Raising a lower bound with batches of operators: 6 electrons in 6 orbitals of the cation CC1=[NH+]CC1 with its C2–N bond stretched to 1.70 Å

The cation C₄H₈N⁺ (SMILES CC1=[NH+]CC1, with its heavy atoms numbered from the left), with its C2–N bond stretched from 1.30 to 1.70 Å. Bond lengths in Å: C1–H8 1.10. We keep 6 electrons in 6 localized RHF/6-31G orbitals, and freeze the other 32. Filled in the mean field: 1 = σ(C1–H8), 2 = σ(C2–N), 3 = sp(N). Empty: 4 = p(C2), 5 = σ*(C2–N), 6 = σ*(C1–H8).

Let a_p and b_p remove an up and a down electron from orbital p, and E_pq = a_p†a_q + b_p†b_q. Then H = Σ h_pq E_pq + ½ Σ (pq|rs) (E_pq E_rs − δ_qr E_ps) is defined by these rounded integrals, with h_pq = h_qp and (pq|rs) = (qp|rs) = (rs|pq). Any others are set to zero. That can drop small repulsion integrals. With that and the rounding, this H is only a model of the active space. Energies are in millihartree.
h11 = −2392, h22 = −2869, h33 = −2632, h44 = −2113, h55 = −2305, h66 = −1499, h12 = −13, h13 = −22, h14 = −33, h15 = −4, h16 = −55, h23 = −155, h24 = −21, h25 = 172, h26 = 7, h34 = 104, h35 = 59, h36 = 10, h45 = −29, h46 = −73, h56 = −13
(11|11) = 655, (11|22) = 236, (11|33) = 193, (11|44) = 296, (11|55) = 248, (11|66) = 619, (22|22) = 614, (22|33) = 480, (22|44) = 440, (22|55) = 589, (22|66) = 222, (33|33) = 641, (33|44) = 340, (33|55) = 481, (33|66) = 185, (44|44) = 542, (44|55) = 469, (44|66) = 277, (55|55) = 607, (55|66) = 233, (66|66) = 638
(14|14) = 24, (16|16) = 153, (23|23) = 35, (24|24) = 21, (25|25) = 177, (34|34) = 64, (35|35) = 26, (45|45) = 28, (46|46) = 7
(11|12) = −4, (11|13) = −21, (11|14) = −69, (11|15) = −8, (11|23) = 10, (11|24) = 6, (11|25) = 43, (11|34) = 33, (11|35) = −6, (11|36) = 8, (11|45) = 5, (11|46) = −13, (22|13) = 11, (22|14) = 35, (22|16) = 21, (22|23) = 23, (22|25) = −25, (22|34) = −20, (22|35) = −21, (22|36) = −6, (22|45) = 12, (33|13) = 4, (33|14) = 20, (33|16) = 7, (33|23) = 30, (33|25) = −127, (33|34) = −116, (33|35) = −10, (33|36) = −10, (33|45) = 16, (44|13) = 14, (44|14) = 45, (44|15) = 4, (44|16) = 39, (44|23) = 12, (44|24) = 6, (44|25) = 97, (44|34) = 57, (44|35) = −15, (44|45) = 9, (44|46) = −5, (55|13) = 11, (55|14) = 37, (55|15) = 4, (55|16) = 28, (55|23) = 16, (55|25) = −13, (55|34) = −18, (55|35) = −17, (55|36) = −6, (55|45) = 10, (66|12) = −4, (66|13) = −20, (66|14) = −66, (66|15) = −8, (66|16) = −31, (66|23) = 9, (66|24) = 5, (66|25) = 38, (66|34) = 29, (66|35) = −6, (66|36) = 10, (66|45) = 5, (66|46) = −9
(12|45) = 4, (13|14) = 7, (13|16) = 4, (13|25) = 5, (14|25) = 14, (14|34) = 8, (14|46) = 4, (15|45) = 4, (16|25) = 13, (16|34) = 8, (16|36) = −9, (16|46) = −28, (23|24) = 5, (23|25) = −7, (23|34) = −5, (23|35) = −21, (23|45) = 20, (24|35) = 11, (24|45) = 19, (25|34) = 81, (25|35) = −4

E₀ is the lowest energy of this finite-basis H for 6 electrons with total spin 0. ⟨H⟩ is linear in the moments γ_pq = ⟨E_pq⟩ and Γ(pq|rs) = ⟨E_pq E_rs⟩ − δ_qr γ_ps, the spin-free one- and two-electron reduced density matrices (RDMs). As H is real, we can take the state to be real, with γ_pq = γ_qp and Γ(pq|rs) = Γ(rs|pq) = Γ(qp|sr). Minimizing ⟨H⟩ over all values of the moments that meet a chosen set of necessary conditions is a semidefinite program, and gives a lower bound (the variational 2-RDM method, or bootstrap).

Our operators are the excitations E_pq, the triplet excitations M_pq = √6 b_p†a_q, the singlet pairs S_pq = b_q a_p + b_p a_q, the triplet pairs T_pq = √6 a_q a_p, the hole pairs S† and T†, and c_p = √2 a_p and c†. The square roots only clear fractions. Averaging a state over all directions of its spin leaves γ and Γ unchanged, so we always do so, for trial states too. Then γ and Γ determine the averages of our operators' products.

The N-representability conditions that we impose are:
- Sum rules, two for the number of electrons and one for the total spin: Σ γ_pp = 6, Σ_r Γ(pq|rr) = 5γ_pq and Σ_r Γ(pr|rq) = −γ_pq.
- Box bounds: 0 ≤ γ_pp ≤ 2, 0 ≤ Γ(pp|qq) ≤ 4, and any other γ is within ±1 and Γ within ±2.
- ⟨A†A⟩ ≥ 0 for each single operator A above.
- The square O†O has ⟨O†O⟩ ≥ 0 for every real combination O of the operators in a chosen basis, so that their moment matrix ⟨A†B⟩ is positive semidefinite. It has a block for each type of operator, and the constant 1 counts as type E. Complete blocks give the P (S, T), Q (S†, T†) and G (E, M) conditions.

This H is small enough to diagonalize, so we do that first. To make a trial state, we take the main kets of the exact lowest state, and optimize and round their amplitudes. This trial state, which we don't normalize, gives an upper bound. In its kets, pq creates the singlet pair a_p†b_q† + a_q†b_p†, and pp creates a_p†b_p†.
ψ = 200|11 22 33⟩ − 26|11 33 55⟩ + 19|11 22 34⟩ − 18|22 33 66⟩ − 16|11 22 44⟩ − 12|11 25 34⟩ − 5|11 22 55⟩ + 5|11 23 45⟩ + 4|11 25 44⟩ − 4|11 33 44⟩ − 4|14 22 33⟩ − 3|11 23 55⟩ − 3|11 25 33⟩ + 3|15 22 33⟩ + 2|11 22 36⟩ + 2|11 22 45⟩ − 2|11 23 44⟩ + 2|11 33 45⟩ + 2|11 44 55⟩ + 2|13 22 44⟩ − 2|13 22 66⟩ − 2|22 33 44⟩ − 2|22 34 66⟩ + 2|33 55 66⟩ − |11 22 46⟩ − |11 25 36⟩ − |14 25 33⟩ − |16 22 34⟩ − |16 25 33⟩ + |25 34 66⟩
Its energy is U ≈ −10376.244, and its correlation energy, counted from its first ket, is 66. The orbitals hold 1.98, 1.94, 1.95, 0.05, 0.06 and 0.02 electrons. By the gap we mean U minus the lower bound, and by a gain or loss a rise or fall of the lower bound. We also solve with complete blocks beforehand, and use that bound and E₀ to judge our progress and decide when to stop.

We start from 73 operators, and add 18 by a quick search that, after each solve, takes the candidate with the highest estimated gain per operator. That gives this basis:
Block E: all but E13, E24, E31, E32, E33, E35, E36, E41, E42, E45, E46, E53, E54 and E63
Block M: all but M23, M24, M31, M32, M35, M41, M42, M44, M45, M46, M54 and M63
Block S: S11, S12, S15, S16, S22, S25, S26, S55, S56, S66
Block S†: all but S13†, S14†, S23†, S24†, S35†, S36†, S45† and S46†
Block T: T12, T15, T16, T25, T26, T56
Block T†: T12†, T15†, T16†, T25†, T26†, T34†, T56†
Block c: all but c3 and c4
Block c†: all but c3† and c4†
The bound is then −10606.5.

For a large molecule, one solve for each operator is too slow, so here we add batches of up to 8. A candidate is an operator or small group that would give its block a negative eigenvalue at the minimizer, and its square is that of the lowest eigenvector. In each round we shortlist up to 80 candidates, by cheap estimates that use ψ. Choices are made before rounding, and ties or very near ties are broken arbitrarily. Gains, losses and computed bounds follow from the rounded gaps, so a very small gain or loss shows as zero. Moments, matrix entries, weights and other diagnostics are each rounded from unrounded values, so they can disagree in the last digits, or show as zero when small. Numbers are computed in floating point unless they are called proved. Proved bounds are rounded outwards, and the windows between them come from the printed numbers, as do percentages. By the minimizer we mean the optimal moments, taken near their analytic centre if they aren't unique.

If a square averages to −v at the minimizer, forcing it up to zero should raise the bound by about kv²/2, where k is its stiffness. A new operator often gains more than that, since it allows other squares too. One extra solve gives the stiffness of every square: 1/k = gᵀ(∇²Φ)⁻¹g, where g is the gradient of that average with respect to the independent moments, and Φ = −μ Σ log det is the interior-point solver's barrier, summed over the blocks and scalar inequalities, at the central path's point with μ = gap/200.

Candidates can overlap, if they push the minimizer the same way. With C_ij = g_iᵀ(∇²Φ)⁻¹g_j, the overlap of two is C_ij/√(C_ii C_jj), and a batch's joint estimate is the maximum of w·v − wᵀCw/2 over weights w ≥ 0. We fill batches in several ways: by violation per operator, by estimate per operator, by whatever adds most to the joint estimate per operator, and by estimate within each of the two most promising blocks, if that gives a full batch that is new. To offset the factors √6, we divide the violations in blocks M, T and T† by 3 before comparing them. We then solve again for each batch and keep the best. The gains of single candidates and pairs are shown only for comparison, and the pairs are mostly those with the lowest and highest overlaps.

The dual solution is a certificate: it writes ⟨H⟩ as the bound plus nonnegative terms, such as weighted squares. A term's slack is its value in ψ, so the slacks add up to the gap and show where the bound, or ψ, falls short. In a tight certificate, an operator's square can therefore have a large weight only if the operator nearly annihilates ψ. A certificate's split into squares isn't unique, so squares that we quote in different places can come from different splits.

Round 1. The gap is 230.3.
Terms with most slack, taking at most one from each block: the square of S25† + 0.92 S44† + 0.76 S55† + 0.48 S22† + … with weight 10 has 48; 12(2 + Γ(24|44)) has 24.
The off-diagonal moments that lower the minimizer's energy most, relative to ψ, are γ23 = 0.37 (0.01 in ψ; coefficient −310 in ⟨H⟩, counting every term with this moment), Γ(22|35) = 2 (0.00 in ψ; coefficient −42 in ⟨H⟩) and Γ(33|45) = −1.70 (−0.01 in ψ; coefficient 32 in ⟨H⟩).
The candidates in any of the batches:
add | lowest eigenvector of the enlarged matrix | eigenvalue −v | eigenvector's square in ψ | k | kv²/2 | gain
E24 | 0.7 E24 + 0.4 E25 + 0.3 E44 + 0.3 E66 + … | −4.7 | 0.04 | 5.4 | 60 | 59.0
E45 | 0.7 E45 + 0.4 E21 + 0.4 E66 + 0.3 E51 + … | −3.6 | 0.42 | 3.7 | 24 | 54.2
E54 | 0.7 E54 + 0.3 E15 − 0.3 E44 + 0.3 E12 + … | −4.4 | 0.22 | 2.0 | 19 | 52.3
M23 | 0.7 M23 + 0.4 M55 + 0.4 M33 + 0.2 M43 + … | −3.5 | 0.44 | 2.7 | 17 | 37.7
M24 | 0.7 M24 − 0.5 M15 + 0.4 M22 − 0.2 M34 + … | −6.3 | 0.02 | 0.52 | 10 | 51.0
M31 | 0.7 M31 − 0.5 M11 + 0.5 M33 + 0.2 M21 + … | −4.3 | 0.23 | 0.61 | 5.6 | 24.9
M32 | 0.7 M32 + 0.4 M34 − 0.4 M12 + 0.3 M55 + … | −5.7 | 0.32 | 0.73 | 12 | 44.4
M35 | 0.7 M35 − 0.5 M15 + 0.3 M55 − 0.3 M33 + … | −4.2 | 0.09 | 1.4 | 12 | 30.8
M45 | 0.7 M45 − 0.4 M22 − 0.3 M51 − 0.3 M33 + … | −8.4 | 0.91 | 0.82 | 29 | 34.5
M46 | 0.7 M46 − 0.5 M26 − 0.5 M56 − 0.1 M64 + … | −4.1 | 0.04 | 1.1 | 9.2 | 5.2
M54 | 0.7 M54 − 0.5 M15 − 0.4 M22 − 0.2 M33 + … | −9.3 | 0.20 | 0.50 | 22 | 28.6
S13 | 0.8 S15 − 0.5 S13 + 0.2 S66 − 0.2 S11 + … | −0.40 | 0.71 | 21 | 1.7 | 5.3
S14 | 0.7 S14 + 0.6 S55 + 0.3 S25 + 0.2 S15 + … | −4.5 | 0.05 | 2.4 | 24 | 18.5
S23 | 0.8 S25 − 0.5 S23 − 0.2 S12 − 0.2 S15 + … | −0.75 | 0.66 | 35 | 10 | 10.5
S24 | 0.7 S24 + 0.7 S25 − 0.1 S22 − 0.03 S55 + … | −3.2 | 0.12 | 1.3 | 6.7 | 3.8
S34 | 0.7 S55 − 0.7 S34 + 0.07 S22 − 0.05 S56 + … | −0.46 | 0.050 | 25 | 2.6 | 5.2
S35 | 0.7 S35 − 0.5 S55 − 0.4 S25 + 0.3 S15 + … | −1.9 | 0.05 | 10 | 18 | 18.0
S44 | 0.7 S44 + 0.7 S55 + 0.09 S66 + 0.07 S25 + … | −3.5 | 0.06 | 27 | 165 | 41.5
S45 | 0.7 S45 − 0.6 S25 + 0.4 S55 + 0.04 S12 + … | −0.93 | 0.028 | 0.59 | 0.3 | 0.2
S46 | 0.7 S46 + 0.5 S26 + 0.5 S56 + 0.03 S12 + … | −1.4 | 0.01 | 8.3 | 8.1 | 4.2
S14† | 0.7 S14† + 0.5 S55† + 0.3 S25† + 0.2 S44† + … | −3.9 | 1.3 | 1.9 | 14 | 18.3
S24† | 0.7 S24† − 0.4 S22† + 0.3 S34† + 0.3 S44† + … | −4.9 | 0.46 | 1.2 | 14 | 37.7
S35† | 0.7 S35† + 0.5 S34† + 0.4 S33† − 0.2 S25† + … | −2.0 | 0.05 | 4.7 | 9.4 | 14.3
S45† | 0.7 S45† − 0.6 S44† − 0.4 S55† − 0.2 S25† + … | −5.1 | 2.8 | 1.1 | 14 | 10.3
Some pairs of them:
one | other | overlap | gain from both
E45 | E54 | 0.95 | 92.4
M24 | S45 | −0.57 | 58.1
S14 | S14† | 0.97 | 21.0
S45 | S24† | −0.67 | 42.2
The batches:
filled by | candidates | sum of estimates | joint estimate | gain
most violated | S45†; S24†; E24; S14; E54; S14†; E45; S44 | 334 | 253 | 171.3
highest estimates | S44; E24; M45; E45; S14; M54; E54; S35 | 361 | 254 | 178.3
best joint estimate | S44; E24; M23; S24†; S45; M35; S14; S35† | 301.7 | 395 | 194.8
block S only | S44; S14; S35; S23; S46; S24; S34; S13 | 236.1 | 221 | 131.7
block M only | M45; M54; M23; M35; M32; M24; M46; M31 | 116.8 | 87 | 206.7
We keep M23, M24, M31, M32, M35, M45, M46 and M54. Since M31 puts an electron into the nearly full sp(N), it nearly annihilates ψ, and its square averages to only 0.16 there. The new certificate has M31 in the square of M34 + 0.4 M31 + 0.35 M11 + 0.32 M66 + …, with weight 37, and its cross terms with M31 supply −31 of the coefficient −42 of Γ(11|13) in ⟨H⟩.

Round 2. The gap is 23.55.
Off the diagonal, the energy is lowered most by Γ(33|34) = 0.23 (0.18 in ψ; coefficient −232 in ⟨H⟩), Γ(16|16) = −0.24 (−0.18 in ψ; coefficient 153 in ⟨H⟩) and Γ(25|34) = −0.31 (−0.27 in ψ; coefficient 162 in ⟨H⟩).
The candidates in any of the batches:
add | eigenvector | −v | in ψ | k | kv²/2 | gain
E13 | 0.7 E13 − 0.5 E66 + 0.3 E44 + 0.1 E22 + … | −0.067 | 0.018 | 1100 | 2.5 | 5.26
E24 | 0.7 E24 − 0.5 E15 + 0.2 E34 − 0.2 E14 + … | −0.027 | 0.013 | 480 | 0.17 | 0.27
E31 | 0.6 E31 − 0.6 E66 + 0.3 E44 + 0.3 E25 + … | −0.046 | 0.031 | 690 | 0.73 | 2.90
E36 | 0.7 E36 − 0.4 E34 − 0.3 E55 + 0.3 E11 + … | −0.022 | 0.018 | 770 | 0.19 | 0.61
E41 | 0.7 E25 + 0.3 E44 + 0.3 E14 + 0.1 E41 + … | −0.031 | 0.031 | 5100 | 2.5 | 4.27
E45 | 0.6 E45 + 0.5 E15 + 0.4 E12 + 0.3 E44 + … | −0.028 | 0.022 | 640 | 0.25 | 0.48
E53 | 0.7 E25 + 0.4 E34 + 0.3 E44 − 0.05 E53 + … | −0.0040 | 0.013 | 16000 | 0.13 | 0.46
E54 | 0.6 E54 + 0.6 E23 + 0.3 E15 + 0.3 E12 + … | −0.038 | 0.014 | 400 | 0.29 | 0.46
E63 | 0.9 E16 + 0.2 E64 − 0.1 E63 + 0.1 E61 + … | −0.031 | 0.028 | 5400 | 2.6 | 3.25
M42 | 0.5 M24 + 0.5 M35 + 0.4 M15 − 0.2 M42 + … | −0.079 | 0.056 | 220 | 0.69 | 1.57
M63 | 0.9 M16 − 0.3 M64 + 0.3 M36 + 0.1 M63 + … | −0.10 | 0.085 | 450 | 2.3 | 3.72
S13 | S66 − 0.2 S13 + 0.1 S11 + 0.06 S16 + … | −0.11 | 0.088 | 620 | 3.8 | 4.44
S14 | 0.7 S16 − 0.5 S55 + 0.4 S66 − 0.3 S14 + … | −0.0072 | 0.0079 | 1400 | 0.04 | 0.43
S33 | 0.7 S66 − 0.6 S55 − 0.3 S25 − 0.05 S33 + … | −0.0066 | 0.012 | 1700 | 0.04 | 0.09
S34 | 0.8 S66 + 0.3 S55 + 0.3 S25 + 0.3 S34 + … | −0.0067 | 0.0080 | 1900 | 0.04 | 0.19
S35 | 0.8 S66 + 0.4 S16 − 0.4 S35 + 0.2 S25 + … | −0.0047 | 0.011 | 1300 | 0.01 | 0.06
S36 | 0.7 S16 − 0.7 S36 − 0.2 S66 − 0.04 S25 + … | −0.027 | 0.0061 | 4700 | 1.7 | 3.25
S44 | 0.6 S55 + 0.6 S44 + 0.4 S25 + 0.3 S16 + … | −0.037 | 0.030 | 350 | 0.24 | 0.46
S45 | 0.8 S66 + 0.4 S45 + 0.2 S55 + 0.2 S16 + … | −0.0071 | 0.012 | 800 | 0.02 | 0.05
S13† | 0.8 S13† + 0.4 S33† − 0.3 S11† + 0.2 S22† + … | −0.090 | 0.055 | 420 | 1.7 | 3.75
S46† | 0.7 S11† − 0.5 S16† + 0.3 S34† + 0.06 S46† + … | −0.0064 | 0.024 | 4200 | 0.09 | 0.19
T24 | T25 + 0.2 T24 − 0.2 T16 − 0.1 T56 + … | −0.0049 | 0.0081 | 900 | 0.01 | 0.02
T36 | 0.7 T16 − 0.7 T36 − 0.08 T25 + 0.05 T15 + … | −0.084 | 0.019 | 580 | 2.0 | 3.54
T14† | 0.7 T14† + 0.6 T34† + 0.4 T25† + 0.1 T16† + … | −0.094 | 0.020 | 200 | 0.88 | 1.34
Some pairs of them:
one | other | overlap | gain from both
E13 | E31 | 0.78 | 5.31
E53 | S13† | −0.22 | 4.38
E63 | S13 | 0.76 | 4.50
S34 | T14† | −0.03 | 1.54
The batches:
filled by | candidates | sum of estimates | joint estimate | gain
most violated | S13; S13†; E13; E31; E54; S44; M63; T14† | 12.44 | 4.4 | 7.29
highest estimates | S13; E63; E13; E41; M63; T36; S36; S13† | 19.1 | 5.9 | 9.80
best joint estimate | S13; E41; M42; E53; E54; S46†; E24; T24 | 7.68 | 7.6 | 12.84
block E only | E63; E13; E41; E31; E54; E45; E36; E24 | 9.23 | 5.8 | 11.94
block S only | S13; S36; S44; S34; S33; S14; S45; S35 | 5.89 | 4.0 | 7.49
We keep E24, E41, E53, E54, M42, S13, S46† and T24.

Round 3. The gap is 10.71.
Slack in each block or other part of the certificate, leaving out any that rounds to zero: single operators 0.1, E 3.9, M 4.7, S 0.5, S† 1.3, T 0.2.
Terms with most slack: the square of E25 + 0.49 E44 + 0.41 E34 − 0.78 + … with weight 288 has 2.3; the square of M32 + 0.98 M45 − 0.93 M24 − 0.78 M11 + … with weight 10 has 1.0.
The candidates in any of the batches:
add | eigenvector | −v | in ψ | k | kv²/2 | gain
E13 | 0.7 E13 − 0.5 E66 + 0.3 E44 − 0.2 E11 + … | −0.020 | 0.012 | 1800 | 0.36 | 0.97
E31 | 0.5 E31 + 0.5 E25 − 0.4 E66 + 0.3 E44 + … | −0.016 | 0.014 | 1700 | 0.22 | 1.07
E32 | 0.6 E24 − 0.4 E55 − 0.3 E22 − 0.3 E32 + … | −0.0048 | 0.0038 | 4300 | 0.05 | 0.40
E35 | 0.8 E35 + 0.4 E16 + 0.3 E24 + 0.3 E34 + … | −0.028 | 0.0061 | 460 | 0.18 | 1.17
E36 | 0.6 E36 − 0.5 E34 + 0.4 E16 − 0.3 E15 + … | −0.010 | 0.0045 | 780 | 0.04 | 0.35
E42 | 0.9 E24 − 0.2 E34 − 0.2 E25 + 0.07 E42 + … | −0.0085 | 0.0083 | 8000 | 0.29 | 0.57
E45 | 0.4 E23 + 0.4 E54 − 0.4 E22 + 0.3 E45 + … | −0.0050 | 0.0060 | 7500 | 0.09 | 0.41
E46 | 0.6 E46 − 0.4 E16 + 0.3 E14 − 0.3 E55 + … | −0.0055 | 0.0076 | 3600 | 0.05 | 0.21
S14 | 0.8 S55 − 0.5 S16 + 0.3 S14 + 0.2 S25 + … | −0.0047 | 0.0069 | 2500 | 0.03 | 0.16
S24 | 0.9 S55 − 0.3 S24 + 0.2 S25 + 0.2 S26 + … | −0.0032 | 0.0046 | 4200 | 0.02 | 0.05
S33, S44 | 0.7 S44 + 0.6 S55 + 0.2 S16 + 0.2 S25 + … | −0.057 | 0.019 | 470 | 0.76 | 1.10
S34 | 0.7 S66 + 0.5 S55 + 0.4 S25 + 0.3 S34 + … | −0.012 | 0.0084 | 830 | 0.06 | 0.19
S36 | 0.7 S16 − 0.6 S36 − 0.3 S55 − 0.2 S66 + … | −0.0090 | 0.0051 | 4900 | 0.20 | 0.47
S45 | 0.9 S66 + 0.3 S55 + 0.3 S45 + 0.2 S16 + … | −0.0045 | 0.0040 | 1200 | 0.01 | 0.04
S46 | 0.7 S66 + 0.5 S16 − 0.3 S46 − 0.2 S55 + … | −0.0024 | 0.0031 | 9600 | 0.03 | 0.10
S23† | 0.7 S22† + 0.4 S23† + 0.3 S11† + 0.2 S34† + … | −0.0081 | 0.016 | 1700 | 0.06 | 0.16
S23†, S45† | 0.8 S11† + 0.6 S23† + 0.1 S45† + 0.09 S12† + … | −0.029 | 0.013 | 150 | 0.06 | 0.30
S24† | 0.8 S11† + 0.5 S24† − 0.1 S22† − 0.1 S15† + … | −0.014 | 0.012 | 640 | 0.06 | 0.10
S45† | 0.8 S11† − 0.4 S22† − 0.2 S33† + 0.08 S45† + … | −0.013 | 0.012 | 880 | 0.07 | 0.16
T36 | 0.7 T16 − 0.7 T36 + 0.1 T15 + 0.07 T26 + … | −0.027 | 0.019 | 710 | 0.26 | 0.46
Some pairs of them:
one | other | overlap | gain from both
E13 | E31 | 0.58 | 1.22
E13 | T36 | 0.72 | 0.97
E36 | S36 | −0.16 | 0.87
S33, S44 | S23†, S45† | −0.02 | 1.45
The batches:
filled by | candidates | sum of estimates | joint estimate | gain
most violated | S33, S44; E35; E13; E31; S23†, S45†; S24† | 1.64 | 1.3 | 3.99
highest estimates | S33, S44; E13; E42; T36; E31; S36; E35 | 2.27 | 1.4 | 4.00
best joint estimate | S33, S44; E13; E42; E35; S45†; S23†; S24† | 1.78 | 1.6 | 4.07
block S only | S33, S44; S36; S34; S14; S46; S24; S45 | 1.11 | 1.0 | 2.18
block E only | E13; E42; E31; E35; E45; E46; E32; E36 | 1.28 | 0.88 | 4.50
We keep E13, E31, E32, E35, E36, E42, E45 and E46.

Round 4. The gap is 6.21.
Slack by part: E 3.8, M 1.5, S 0.2, S† 0.7.
Terms with most slack: the square of E25 + 0.51 E44 + 0.41 E34 − 0.95 + … with weight 300 has 1.8; the square of S11† + 0.42 S33† + 0.19 S22† − 0.15 S34† + … with weight 60 has 0.5; the square of M66 + 0.44 M11 + 0.36 M34 + 0.32 M25 + … with weight 71 has 0.43.
The candidates in any of the batches:
add | eigenvector | −v | in ψ | k | kv²/2 | gain
M41 | 0.6 M11 + 0.5 M14 − 0.4 M46 − 0.06 M41 + … | −0.012 | 0.017 | 1400 | 0.10 | 0.25
S14 | 0.8 S16 + 0.4 S66 − 0.4 S55 − 0.2 S14 + … | −0.0017 | 0.0024 | 13000 | 0.02 | 0.13
S23 | 0.8 S55 + 0.6 S66 + 0.1 S25 − 0.05 S23 + … | −0.0046 | 0.0034 | 940 | 0.01 | 0.06
S24 | 0.9 S55 + 0.2 S66 − 0.2 S24 + 0.2 S25 + … | −0.0012 | 0.0036 | 7400 | 0.01 | 0.02
S33 | S55 + 0.2 S25 + 0.1 S22 + 0.04 S33 + … | −0.0069 | 0.0038 | 6100 | 0.15 | 0.15
S33, S44 | 0.7 S44 + 0.6 S55 + 0.2 S16 + 0.1 S25 + … | −0.030 | 0.010 | 560 | 0.25 | 0.41
S34 | 0.8 S55 + 0.4 S66 + 0.3 S25 + 0.2 S34 + … | −0.0046 | 0.0035 | 2500 | 0.03 | 0.07
S34, S44 | 0.6 S44 + 0.4 S55 + 0.4 S34 + 0.4 S16 + … | −0.020 | 0.0086 | 840 | 0.17 | 0.26
S36 | 0.7 S55 + 0.4 S66 + 0.4 S36 − 0.4 S16 + … | −0.0022 | 0.0044 | 5300 | 0.01 | 0.04
S45 | 0.7 S66 + 0.5 S55 + 0.4 S45 + 0.1 S16 + … | −0.0084 | 0.0050 | 890 | 0.03 | 0.09
S14† | 0.8 S11† − 0.6 S14† − 0.1 S33† − 0.1 S16† + … | −0.0075 | 0.0072 | 5500 | 0.15 | 0.34
S35† | 0.9 S11† − 0.5 S35† − 0.09 S33† + 0.08 S66† + … | −0.014 | 0.010 | 260 | 0.03 | 0.05
S36† | 0.8 S33† − 0.4 S36† − 0.3 S34† + 0.3 S16† + … | −0.0062 | 0.0071 | 2500 | 0.05 | 0.10
S45† | 0.9 S11† − 0.2 S22† − 0.1 S33† + 0.09 S45† + … | −0.015 | 0.016 | 590 | 0.07 | 0.15
T14 | T16 + 0.2 T25 − 0.2 T14 + 0.04 T24 + … | −0.0034 | 0.0027 | 14000 | 0.08 | 0.17
T14†, T36† | 0.7 T25† + 0.7 T34† + 0.2 T14† + 0.1 T36† + … | −0.0039 | 0.0029 | 6300 | 0.05 | 0.11
Some pairs of them:
one | other | overlap | gain from both
S24 | S33 | 0.51 | 0.17
S33, S44 | T14†, T36† | −0.18 | 0.56
S34 | S36 | 0.49 | 0.10
The batches:
filled by | candidates | sum of estimates | joint estimate | gain
most violated | S33, S44; S45†; S35†; S45; S14†; S36†; S34 | 0.61 | 0.51 | 1.03
highest estimates | S14†; S33; M41; S34, S44; T14; S45†; S36† | 0.77 | 0.56 | 1.09
best joint estimate | S14†; S33; T14; S34, S44; T14†, T36†; S45 | 0.63 | 0.60 | 1.12
block S only | S33; S34, S44; S45; S14; S36; S23; S24 | 0.40 | 0.30 | 0.93
We keep S33, S34, S44, S45, S14†, T14, T14† and T36†. To see why S44 and S33 go together, note that S44|11 22 44⟩ = S33|11 22 33⟩. These kets have amplitudes −16 and 200 in ψ, so they cancel in S44 + 0.08 S33. Its square averages to 0.0062 in ψ, against 0.030 for S44 alone. The new certificate has S33 in the square of S55 + 0.72 S44 + 0.38 S45 + 0.08 S33 + …, with weight 19, and its cross terms with S33 supply 6.0 of the coefficient 26 of Γ(35|35) in ⟨H⟩.

With 32 operators added, the bound is −10381.33 and the gap is 5.09. We stop here, because little is left to gain in this way.

To judge what completing one block would gain, we can add up kv²/2 over the negative eigenvectors that it would have at the last minimizer:
block | lowest eigenvalue | Σ kv²/2 | gain
E | −0.0010 | 0.01 | 0.09
M | −0.0069 | 0.06 | 0.15
S | −0.0071 | 0.04 | 0.19
S† | −0.0091 | 0.04 | 0.25
T | −0.0043 | 0.04 | 0.16
T† | −0.0041 | 0.02 | 0.09
Completing every block, which gives all of P, Q and G, would leave a gap of 4.19. Adding the T1 and T2 conditions as well, ⟨O†O + OO†⟩ ≥ 0 for every cubic O, would leave 1.478.

The sum-of-squares certificate for the conditions that we chose, rounded to rational numbers and verified in exact arithmetic, proves E₀ ≥ −10381.34. These are some of its main squares:
weight | operator | slack
370 | E66 + 0.98 E11 + 0.35 E25 − 1.89 + … | 0.6
359 | E16 + 0.09 E61 − 0.08 E46 − 0.16 + … | 0.3
291 | E25 + 0.44 E44 + 0.28 E34 − 0.59 + … | 1.4
92 | S11† − 0.26 S14† − 0.14 S16† + 0.1 S66† + … | 0.4
54 | E34 + 0.38 E44 + 0.34 E14 − 0.2 + … | 0.3
46 | E32 + 0.9 E45 + 0.48 E22 − 1.04 + … | 0.2
The sum E11 + E66 counts the electrons in σ(C1–H8) and σ*(C1–H8) together, and that number fluctuates much less than its parts: its variance is 0.0023 in ψ, against 0.032 for E66 alone.
Note that E16|22 33 66⟩ = E61|11 22 33⟩. These kets have amplitudes −18 and 200 in ψ, so they cancel in E16 + 0.09 E61. Its square averages to 0.00078 in ψ, against 0.016 for E16 alone.
Since E25 puts an electron into the nearly full σ(C2–N), it nearly annihilates ψ, and its square averages to only 0.074 there.

With the trial state, we have proved −10381.34 ≤ E₀ ≤ −10376.24, a window of 5.10, or 7.7% of ψ's correlation energy. Our earlier diagonalization gave E₀ ≈ −10377.55, so the lower bound is off by 3.79 and the upper by 1.31.